The minimal polynomial of the XY model on a triangle

Each site has a spin ½ with Pauli matrices X, Y, Z, and a string is a product of these. Without writing a matrix, find the lowest eigenvalue E₀ of
  (a) H = 3X₁X₂ + 3X₁X₃ + 3X₂X₃ + 2Y₁Y₂ + Y₁Y₃ + Y₂Y₃
  (b) H = −X₁X₂ − X₁X₃ − X₂X₃ − Y₁Y₂ − Y₁Y₃ − Y₂Y₃
  (c) H = −2X₁X₂ − 2X₁X₃ − 2X₂X₃ − 3Y₁Y₂ − 3Y₁Y₃ − 3Y₂Y₃

(a) In H², only commuting pairs leave cross terms:
  2(3X₁X₂)(3X₁X₃) = 18X₂X₃
  2(3X₁X₂)(3X₂X₃) = 18X₁X₃
  2(3X₁X₂)(2Y₁Y₂) = −12Z₁Z₂
  2(3X₁X₃)(3X₂X₃) = 18X₁X₂
  2(3X₁X₃)(Y₁Y₃) = −6Z₁Z₃
  2(3X₂X₃)(Y₂Y₃) = −6Z₂Z₃
  2(2Y₁Y₂)(Y₁Y₃) = 4Y₂Y₃
  2(2Y₁Y₂)(Y₂Y₃) = 4Y₁Y₃
  2(Y₁Y₃)(Y₂Y₃) = 2Y₁Y₂
Multiplying on,
  H² = 33 + 18X₂X₃ + 18X₁X₃ − 12Z₁Z₂ + 18X₁X₂ − 6Z₁Z₃ − 6Z₂Z₃ + 4Y₂Y₃ + 4Y₁Y₃ + 2Y₁Y₂
  H³ = 174 + 231X₁X₂ + 213X₁X₃ + 213X₂X₃ + 110Y₁Y₂ + 61Y₁Y₃ + 61Y₂Y₃ − 30Z₂Z₃ − 30Z₁Z₃ − 42Z₁Z₂
  H⁴ = 2313 + 1884X₂X₃ + 1884X₁X₃ − 792Z₁Z₂ + 1884X₁X₂ − 396Z₁Z₃ − 396Z₂Z₃ + 496Y₂Y₃ + 496Y₁Y₃ + 596Y₁Y₂

Try H⁴ = a + bH + cH² + dH³. Four of the coefficients require
  Z₁Z₂: −12c − 42d = −792
  Z₁Z₃: −6c − 30d = −396
  constant: a + 33c + 174d = 2313
  X₁X₂: 3b + 18c + 231d = 1884
The only solution is a = 135, b = 232, c = 66, d = 0, and it fits every string. No lower degree works, so the eigenvalues are exactly the roots of x⁴ − 66x² − 232x − 135 = (x + 5)(x³ − 5x² − 41x − 27). At x = −4 − u, x³ − 5x² − 41x − 27 is −(u³ + 17u² + 47u + 7), which has no zero for u ≥ 0. The lowest root is −5.

Dividing out that root leaves q(x) = x³ − 5x² − 41x − 27, with q(E₀) = −72, and the projector on the lowest level is
  q(H)/q(E₀) = (1/4)[1 − X₁X₂ − Y₁Y₂ − Z₁Z₂].
Its trace is 8·(1/4) = 2, the number of ground states, and each coefficient in the bracket is that string's mean over them. As a check, ⟨H⟩ = 3·(−1) + 2·(−1) = −5.

(b) The cross terms are
  2(−X₁X₂)(−X₁X₃) = 2X₂X₃
  2(−X₁X₂)(−X₂X₃) = 2X₁X₃
  2(−X₁X₂)(−Y₁Y₂) = −2Z₁Z₂
  2(−X₁X₃)(−X₂X₃) = 2X₁X₂
  2(−X₁X₃)(−Y₁Y₃) = −2Z₁Z₃
  2(−X₂X₃)(−Y₂Y₃) = −2Z₂Z₃
  2(−Y₁Y₂)(−Y₁Y₃) = 2Y₂Y₃
  2(−Y₁Y₂)(−Y₂Y₃) = 2Y₁Y₃
  2(−Y₁Y₃)(−Y₂Y₃) = 2Y₁Y₂
Multiplying on,
  H² = 6 + 2X₂X₃ + 2X₁X₃ − 2Z₁Z₂ + 2X₁X₂ − 2Z₁Z₃ − 2Z₂Z₃ + 2Y₂Y₃ + 2Y₁Y₃ + 2Y₁Y₂
  H³ = −12 − 12X₁X₂ − 12X₁X₃ − 12X₂X₃ − 12Y₁Y₂ − 12Y₁Y₃ − 12Y₂Y₃ + 4Z₂Z₃ + 4Z₁Z₃ + 4Z₁Z₂

Try H³ = a + bH + cH². Three of the coefficients require
  Z₁Z₂: −2c = 4
  constant: a + 6c = −12
  X₁X₂: −b + 2c = −12
The only solution is a = 0, b = 8, c = −2, which fits every string and gives x³ + 2x² − 8x = x(x − 2)(x + 4). The lowest root is −4.

Now q(x) = x² − 2x, with q(E₀) = 24, and
  q(H)/q(E₀) = (1/4)[1 + (2/3)X₁X₂ + (2/3)X₁X₃ + (2/3)X₂X₃ + (2/3)Y₁Y₂ + (2/3)Y₁Y₃ + (2/3)Y₂Y₃ − (1/3)Z₁Z₂ − (1/3)Z₁Z₃ − (1/3)Z₂Z₃].
Its trace is 8·(1/4) = 2. As a check, ⟨H⟩ = −2/3 − 2/3 − 2/3 − 2/3 − 2/3 − 2/3 = −4.

(c) The cross terms are
  2(−2X₁X₂)(−2X₁X₃) = 8X₂X₃
  2(−2X₁X₂)(−2X₂X₃) = 8X₁X₃
  2(−2X₁X₂)(−3Y₁Y₂) = −12Z₁Z₂
  2(−2X₁X₃)(−2X₂X₃) = 8X₁X₂
  2(−2X₁X₃)(−3Y₁Y₃) = −12Z₁Z₃
  2(−2X₂X₃)(−3Y₂Y₃) = −12Z₂Z₃
  2(−3Y₁Y₂)(−3Y₁Y₃) = 18Y₂Y₃
  2(−3Y₁Y₂)(−3Y₂Y₃) = 18Y₁Y₃
  2(−3Y₁Y₃)(−3Y₂Y₃) = 18Y₁Y₂
Multiplying on,
  H² = 39 + 8X₂X₃ + 8X₁X₃ − 12Z₁Z₂ + 8X₁X₂ − 12Z₁Z₃ − 12Z₂Z₃ + 18Y₂Y₃ + 18Y₁Y₃ + 18Y₁Y₂
  H³ = −210 − 146X₁X₂ − 146X₁X₃ − 146X₂X₃ − 249Y₁Y₂ − 249Y₁Y₃ − 249Y₂Y₃ + 60Z₂Z₃ + 60Z₁Z₃ + 60Z₁Z₂

Try H³ = a + bH + cH². Three of the coefficients require
  Z₁Z₂: −12c = 60
  constant: a + 39c = −210
  X₁X₂: −2b + 8c = −146
The only solution is a = −15, b = 53, c = −5, which fits every string and gives x³ + 5x² − 53x + 15 = (x − 5)(x² + 10x − 3). The lowest root is −5 − 2√7 ≈ −10.2915.

Now q(x) = x² − 2√7 x − 25 + 10√7, with q(E₀) = 56 + 40√7, and
  q(H)/q(E₀) = (1/4)[1 + (1/3 + √7/21)X₁X₂ + (1/3 + √7/21)X₁X₃ + (1/3 + √7/21)X₂X₃ + (1/3 + 4√7/21)Y₁Y₂ + (1/3 + 4√7/21)Y₁Y₃ + (1/3 + 4√7/21)Y₂Y₃ + (1/3 − 5√7/21)Z₁Z₂ + (1/3 − 5√7/21)Z₁Z₃ + (1/3 − 5√7/21)Z₂Z₃].
Its trace is 8·(1/4) = 2. As a check, ⟨H⟩ = −2·(1/3 + √7/21) − 2·(1/3 + √7/21) − 2·(1/3 + √7/21) − 3·(1/3 + 4√7/21) − 3·(1/3 + 4√7/21) − 3·(1/3 + 4√7/21) = −5 − 2√7.